Anticommuting sets for the transverse-field Ising model on an infinite decorated chain of three sites per cell

Each site has a spin ½ with Pauli matrices X, Y, Z, and a string is a product of these. H is the sum of h over all shifts of the site numbers by multiples of 3. Enclose the ground-state energy per cell, e₀, for
  (a) h = −2Z₁Z₂ − 4Z₁Z₃ − 4Z₁Z₄ − 2Z₁Z₅ − 3Z₂Z₄ − 2Z₃Z₆ − 2X₁ − 4X₂ − 4X₃
  (b) h = −3Z₁Z₂ − Z₁Z₃ − Z₁Z₄ − 3Z₁Z₅ − 3Z₂Z₄ − 3Z₃Z₆ − X₁ − 4X₂ − X₃
  (c) h = 2Z₁Z₂ + Z₁Z₃ + Z₁Z₄ + Z₁Z₅ − Z₂Z₄ − Z₃Z₆ − 5X₁ − X₂ − 2X₃

Bounds are rounded outwards (lower ones down, upper ones up). Percentages come from the rounded numbers as printed.

(a) Giving each term its own lowest eigenvalue, e₀ ≥ −27. After averaging the state over shifts, a string and its shifts have the same mean. These terms anticommute:
  Z₁Z₂ with X₁, X₂
  Z₁Z₃ with X₁, X₃
  Z₁Z₄ with X₁, X₄
  Z₁Z₅ with X₁, X₅
  Z₂Z₄ with X₂, X₄
  Z₃Z₆ with X₃, X₆
A sum Σ aP of mutually anticommuting strings squares to Σ a², so it is at least −√(Σ a²). Splitting the terms into such groups,
  −2X₁ − 4Z₁Z₄ ≥ −√(4 + 16) = −2√5
  −4X₂ − 3Z₂Z₄ ≥ −√(16 + 9) = −5
  −4X₃ − 4Z₁Z₃ ≥ −√(16 + 16) = −4√2
  −2Z₁Z₂ − 2Z₁Z₅ − 2Z₃Z₆ ≥ −6 (term by term)
and e₀ ≥ −11 − 4√2 − 2√5 ≥ −21.1290.

Putting a = ⟨P⟩ gives Σ⟨P⟩² ≤ 1 on any such set. These inequalities can be added with weights, even where the sets overlap. The weighted sets
  2 × {Z₁Z₂, X₂}
  4 × {Z₁Z₃, X₃}
  4 × {Z₁Z₄, X₁}
  3 × {Z₂Z₄, X₂}
  2 × {Z₁Z₅, X₅}
  2 × {Z₃Z₆, X₃}
add up to 2⟨Z₁Z₂⟩² + 4⟨Z₁Z₃⟩² + 4⟨Z₁Z₄⟩² + 2⟨Z₁Z₅⟩² + 3⟨Z₂Z₄⟩² + 2⟨Z₃Z₆⟩² + 4⟨X₁⟩² + 7⟨X₂⟩² + 6⟨X₃⟩² ≤ 17. By Cauchy–Schwarz, with each squared coupling divided by its coefficient in that sum,
  ⟨h⟩² ≤ 17·(4/2 + 16/4 + 16/4 + 4/2 + 9/3 + 4/2 + 4/4 + 16/7 + 16/6) = 8194/21,
so e₀ ≥ −19.7533.

For an upper bound, take these blocks side by side (unnormalized, with Z = 1 on ↑), repeated every three sites:
  |↓↑⟩ + 4|↓↓⟩ on sites 1 and 3, with ⟨X₁⟩ = 0, ⟨Z₁⟩ = −1, ⟨X₃⟩ = 8/17, ⟨Z₃⟩ = −15/17, ⟨Z₁Z₃⟩ = 15/17
  |↑⟩ + 4|↓⟩ on site 2, with ⟨X₂⟩ = 8/17, ⟨Z₂⟩ = −15/17
A term's mean is the product of its parts' means in the blocks. This gives ⟨h⟩ = −2·(−1)·(−15/17) − 4·(15/17) − 4·(−1)·(−1) − 2·(−1)·(−15/17) − 3·(−15/17)·(−1) − 2·(−15/17)·(−15/17) − 4·(8/17) − 4·(8/17) = −5499/289 ≤ −19.0276.

Hence −19.7533 ≤ e₀ ≤ −19.0276, a gap of 3.8% of the trial energy's depth below the spectrum's mean (at 0). A ring of 12 sites gives −19.155 (uncertified).

(b) Term by term, e₀ ≥ −20. Grouping the terms,
  −X₁ − 3Z₁Z₂ ≥ −√(1 + 9) = −√10
  −4X₂ − 3Z₂Z₄ ≥ −√(16 + 9) = −5
  −X₃ − 3Z₃Z₆ ≥ −√(1 + 9) = −√10
  −Z₁Z₃ − Z₁Z₄ − 3Z₁Z₅ ≥ −5 (term by term)
and e₀ ≥ −10 − 2√10 ≥ −16.3246.

The weighted sets
  3 × {Z₁Z₂, X₂}
  1 × {Z₁Z₃, X₁}
  1 × {Z₁Z₄, X₁}
  3 × {Z₂Z₄, X₂}
  3 × {Z₁Z₅, X₅}
  3 × {Z₃Z₆, X₃}
add up to 3⟨Z₁Z₂⟩² + ⟨Z₁Z₃⟩² + ⟨Z₁Z₄⟩² + 3⟨Z₁Z₅⟩² + 3⟨Z₂Z₄⟩² + 3⟨Z₃Z₆⟩² + 2⟨X₁⟩² + 9⟨X₂⟩² + 3⟨X₃⟩² ≤ 14. By Cauchy–Schwarz,
  ⟨h⟩² ≤ 14·(9/3 + 1 + 1 + 9/3 + 9/3 + 9/3 + 1/2 + 16/9 + 1/3) = 2093/9,
so e₀ ≥ −15.2498.

For an upper bound, take the state, repeated every three sites:
  |↑↓↓⟩ + 5|↓↓↓⟩ on sites 2, 4 and 6, with ⟨X₂⟩ = 5/13, ⟨Z₂⟩ = −12/13, ⟨X₄⟩ = ⟨X₆⟩ = 0, ⟨Z₄⟩ = ⟨Z₆⟩ = −1, ⟨Z₂Z₄⟩ = 12/13, ⟨Z₄Z₆⟩ = 1
This gives ⟨h⟩ = −3·(−1)·(−12/13) − 1 − (−1)·(−1) − 3·(−1)·(−12/13) − 3·(12/13) − 3·(−1)·(−1) − 4·(5/13) = −193/13 ≤ −14.8461.

Hence −15.2498 ≤ e₀ ≤ −14.8461, a gap of 2.7% of the trial energy's depth below the spectrum's mean (at 0). A ring of 12 sites gives −14.966.

(c) Term by term, e₀ ≥ −15. Grouping the terms,
  −5X₁ + 2Z₁Z₂ ≥ −√(25 + 4) = −√29
  −X₂ − Z₂Z₄ ≥ −√(1 + 1) = −√2
  −2X₃ + Z₁Z₃ ≥ −√(4 + 1) = −√5
  Z₁Z₄ + Z₁Z₅ − Z₃Z₆ ≥ −3 (term by term)
and e₀ ≥ −3 − √2 − √5 − √29 ≥ −12.0355.

The weighted sets
  6 × {Z₁Z₂, X₁}
  1 × {Z₁Z₃, X₁}
  2 × {Z₁Z₃, X₃}
  3 × {Z₁Z₄, X₁}
  3 × {Z₂Z₄, X₂}
  3 × {Z₁Z₅, X₁}
  3 × {Z₃Z₆, X₃}
add up to 6⟨Z₁Z₂⟩² + 3⟨Z₁Z₃⟩² + 3⟨Z₁Z₄⟩² + 3⟨Z₁Z₅⟩² + 3⟨Z₂Z₄⟩² + 3⟨Z₃Z₆⟩² + 13⟨X₁⟩² + 3⟨X₂⟩² + 5⟨X₃⟩² ≤ 21. By Cauchy–Schwarz,
  ⟨h⟩² ≤ 21·(4/6 + 1/3 + 1/3 + 1/3 + 1/3 + 1/3 + 25/13 + 1/3 + 4/5) = 7357/65,
so e₀ ≥ −10.6389.

For an upper bound, start from the state with X₁ = X₂ = X₃ = 1, repeated every three sites. With c = cos θ and s = sin θ, U = exp(iθG/2) has U†PU = cP + i·sPG if P anticommutes with G. Apply U, with all its repeats, in turn for
  G = Y₁Z₂, c₁ = 24/25, s₁ = −7/25
  G = Z₂Y₄, c₂ = 40/41, s₂ = 9/41
Only products of the fixed strings have nonzero means in the starting state, so ⟨Z₁Z₂⟩ = s₁c₂ = −56/205, ⟨Z₁Z₃⟩ = ⟨Z₁Z₅⟩ = ⟨Z₃Z₆⟩ = 0, ⟨Z₁Z₄⟩ = c₁s₁c₂s₂ = −12096/210125, ⟨Z₂Z₄⟩ = c₁s₂ = 216/1025, ⟨X₁⟩ = ⟨X₂⟩ = c₁c₂ = 192/205, ⟨X₃⟩ = 1. This gives ⟨h⟩ = 2·(−56/205) − 12096/210125 − 216/1025 − 5·(192/205) − 192/205 − 2 ≤ −8.4341.

Hence −10.6389 ≤ e₀ ≤ −8.4341, a gap of 26% of the trial energy's depth below the spectrum's mean (at 0). A ring of 12 sites gives −8.741.